20 spin-polarized fermions on Haldane's sphere at 2l = 37 with dipolar repulsion

N = 20 spin-polarized fermions share the 38 orbitals of one Landau level on a sphere, a finite shell with l = 37/2. That is the value 2l = 2 N − 3 of the Moore–Read ν = 1/2 state. With n_m the number of pairs of angular momentum 2l − m (m odd), and Haldane's pseudopotentials V_m as coefficients,
H = 2.3648 n₁ + 0.308 n₃ + 0.1406 n₅ + 0.0866 n₇ + 0.0613 n₉ + 0.0471 n₁₁ + 0.0383 n₁₃ + 0.0323 n₁₅ + 0.0281 n₁₇ + 0.025 n₁₉ + 0.0227 n₂₁ + 0.0209 n₂₃ + 0.0196 n₂₅ + 0.0185 n₂₇ + 0.0177 n₂₉ + 0.0171 n₃₁ + 0.0167 n₃₃ + 0.0165 n₃₅ + 0.0164 n₃₇.
These are the rounded values for 10/r³ in the n = 0 Landau level, with r the chord in magnetic lengths ℓ and radius √(37/2). There is no neutralizing background. Bound the ground-state energy E.

Bounds are rounded outwards (lower ones down, upper ones up), and the certificate's constant down. Gaps come from the printed numbers.

The 19 numbers n_m ≥ 0 sum to 190. Spread evenly over the pair states they give 60.19, the mean energy of all 3.4×10¹⁰ states. The occupations 10000111111100000001111111100000011110 of the L_z orbitals give E ≤ 46.53. An unrestricted determinant (0.5 s) gives E ≤ 44.65. Gaps to the best upper bound are given as shares of the 15.54 gained below that mean.

Minimizing ⟨H⟩ over mean n_m, under conditions that every state obeys, bounds E from below. The rank-k density multipole has the square G_k = 20 + 2 Σ R_k(m) n_m ≥ 0, where the 6j symbol in R_k(m) = 38(−1)^m{37/2 37/2 37−m; 37/2 37/2 k} makes it a polynomial in x = (37 − m)(38 − m)/721.5 − 1: R₁ = x, R₂ = (1443 x² + 2 x − 481)/960. The 18 holes form h_m = n_m − (1/19) w_m ≥ 0 pairs in a channel of w_m states, so n₁ ≥ 73/19, n₃ ≥ 69/19, n₅ ≥ 65/19 and so on.
With G₁ alone, the minimum 8.64 has n₁₁ ≈ 155.59 and n₁₃ = 585/17, where R₁ ≈ −0.027, −0.168 and G₁ = 0. Dually, with rounded multipliers, every V_m ≥ 0.0487 + 0.0622 R₁, and Σ R_k n_m ≥ −10, so E ≥ 190·0.0487 − 10·0.0622 ≥ 8.63.
With G₁ and G₂ alone, the minimum 12.44 has n₇ ≈ 114.40, n₉ ≈ 28.92 and n₃₇ ≈ 46.69, where R₂ ≈ −0.375, −0.477, 1.000 and G₁ = G₂ = 0. Dually, again with rounded multipliers, every V_m ≥ 0.0748 + 0.1177 R₁ + 0.0593 R₂, so E ≥ 190·0.0748 − 10·0.1770 ≥ 12.44.
With G₁, …, G₃ alone, the minimum 17.01 has n₃ ≈ 7.32, n₅ ≈ 89.76, n₁₉ ≈ 15.70 and n₂₁ ≈ 77.22, where R₃ ≈ −0.288, −0.449, 0.427, 0.333 and G₁ = G₂ = G₃ = 0.
With G₁, …, G₄ alone, the minimum 20.41 has n₃ ≈ 38.04, n₅ ≈ 39.78, n₁₅ ≈ 43.32, n₁₇ ≈ 49.21 and n₃₇ ≈ 19.64, where R₄ ≈ −0.435, −0.241, 0.081, −0.142, 1.000 and G₁ = G₂ = G₃ = G₄ = 0.
Each row gives the bound, and the multipole that its minimum violates most, both from unrounded n_m.
conditions | E ≥ | gap | worst multipole | time
G_k, k ≤ 1 | 8.64 | 232% | G₂ = −167 | <1 ms
G_k, k ≤ 2 | 12.44 | 207% | G₃ = −171 | 1 ms
G_k, k ≤ 3 | 17.01 | 178% | G₄ = −105 | 2 ms
G_k, k ≤ 4 | 20.41 | 156% | G₅ = −85 | 3 ms
G_k, k ≤ 5 | 21.80 | 147% | G₆ = −50 | 3 ms
G_k, k ≤ 6 | 24.63 | 129% | G₁₅ = −53 | 3 ms
G_k, k ≤ 8 | 24.89 | 127% | G₂₅ = −33 | 4 ms
G_k, k ≤ 10 | 24.93 | 127% | G₁₃ = −37 | 6 ms
G_k, k ≤ 12 | 24.94 | 127% | G₁₄ = −23 | 7 ms
G_k, k ≤ 16 | 27.89 | 108% | G₁₇ = −18 | 20 ms
G_k, k ≤ 20 | 28.52 | 104% | G₂₆ = −8.3 | 50 ms
G_k, k ≤ 28 | 28.53 | 104% | G₂₉ = −5.0 | 60 ms
G_k, k ≤ 37 | 28.54 | 104% | all ≥ 0 | 80 ms
all G_k, holes | 28.57 | 103% | all ≥ 0 | 0.1 s

A rounded certificate for the full linear program subtracts
0.5849 G₁ + 0.6761 G₂ + 0.5636 G₃ + 0.346 G₄ + 0.1412 G₅ + 0.0198 G₆ + 0.0024 G₁₁ + 0.0386 G₁₂ + 0.1362 G₁₃ + 0.2057 G₁₄ + 0.2163 G₁₅ + 0.1711 G₁₆ + 0.0954 G₁₇ + 0.0217 G₂₉ + 0.0262 h₁₉ + 0.0168 h₃₁ + 0.0031 h₃₅ + 0.1366 h₃₇
from H, leaving the constant −64.30948 and pair energies ≥ 0.48860. So E ≥ 190·0.48860 − 64.30948 ≥ 28.52. The best trial state's excess of 16.13 over that sits, by unrounded values, in G₃ (16%), G₄ (15%), G₂ (11%), G₁₄ (10%), G₁₅ (10%) and G₅ (8%), with the other 30% in smaller terms. The unrounded certificate, which isn't printed, proves the stronger 28.57.

For cubic O, O†O + OO† has no three-body part, so it constrains the n_m too. Its positivity for O = a†a†a† (T1: 51 blocks up to 6×6, 0.1 s) gives 33.37 (gap 73%). Adding O = a†a†a (T2: 55 blocks up to 19×19, 0.4 s) gives 37.18 (gap 48%). In all, 37.18 ≤ E ≤ 44.65, with the lower bound from the run with T2, whose own certificate isn't printed.

The mean n_m for m ≤ 19 at each optimum, and the structure factor from all the unrounded n_m (uncertified):
m | x | spread evenly | linear program | + T1, T2 | best trial
1 | 0.85 | 19.73 | 3.93 | 8.68 | 12.50
3 | 0.65 | 18.65 | 41.58 | 29.47 | 23.32
5 | 0.46 | 17.57 | 11.73 | 17.76 | 19.31
7 | 0.29 | 16.49 | 3.71 | 11.78 | 13.78
9 | 0.13 | 15.41 | 22.20 | 13.92 | 13.97
11 | −0.03 | 14.32 | 13.66 | 17.71 | 15.85
13 | −0.17 | 13.24 | 23.12 | 15.59 | 15.75
15 | −0.30 | 12.16 | 6.12 | 13.28 | 13.51
17 | −0.42 | 11.08 | 17.58 | 10.10 | 10.67
19 | −0.53 | 10.00 | 1.95 | 8.77 | 8.75
G_k/20 for k = 1, …, 12, linear program: 0, 0, 0, 0, 0, 0, 2.42, 2.26, 1.69, 1.04, 0, 0.
+ T1, T2: 0.00, 0.04, 0.09, 0.18, 0.30, 0.58, 1.66, 1.48, 0.97, 0.70, 0.53, 0.40.
Best trial: 0.05, 0.13, 0.24, 0.35, 0.45, 0.56, 1.35, 0.94, 0.67, 0.64, 0.57, 0.51.

Adding ⟨H⟩ ≤ 44.65 and extremizing each quantity proves that every ground state has 8.67 ≤ ⟨n₁⟩ ≤ 13.00, 16.46 ≤ ⟨n₃⟩ ≤ 30.64, 2.42 ≤ ⟨G₇⟩ ≤ 46.54 and G₁ ≤ 14.0. As L(L + 1) = 360.75 G₁, its angular momentum is L ≤ 70, out of a possible 180.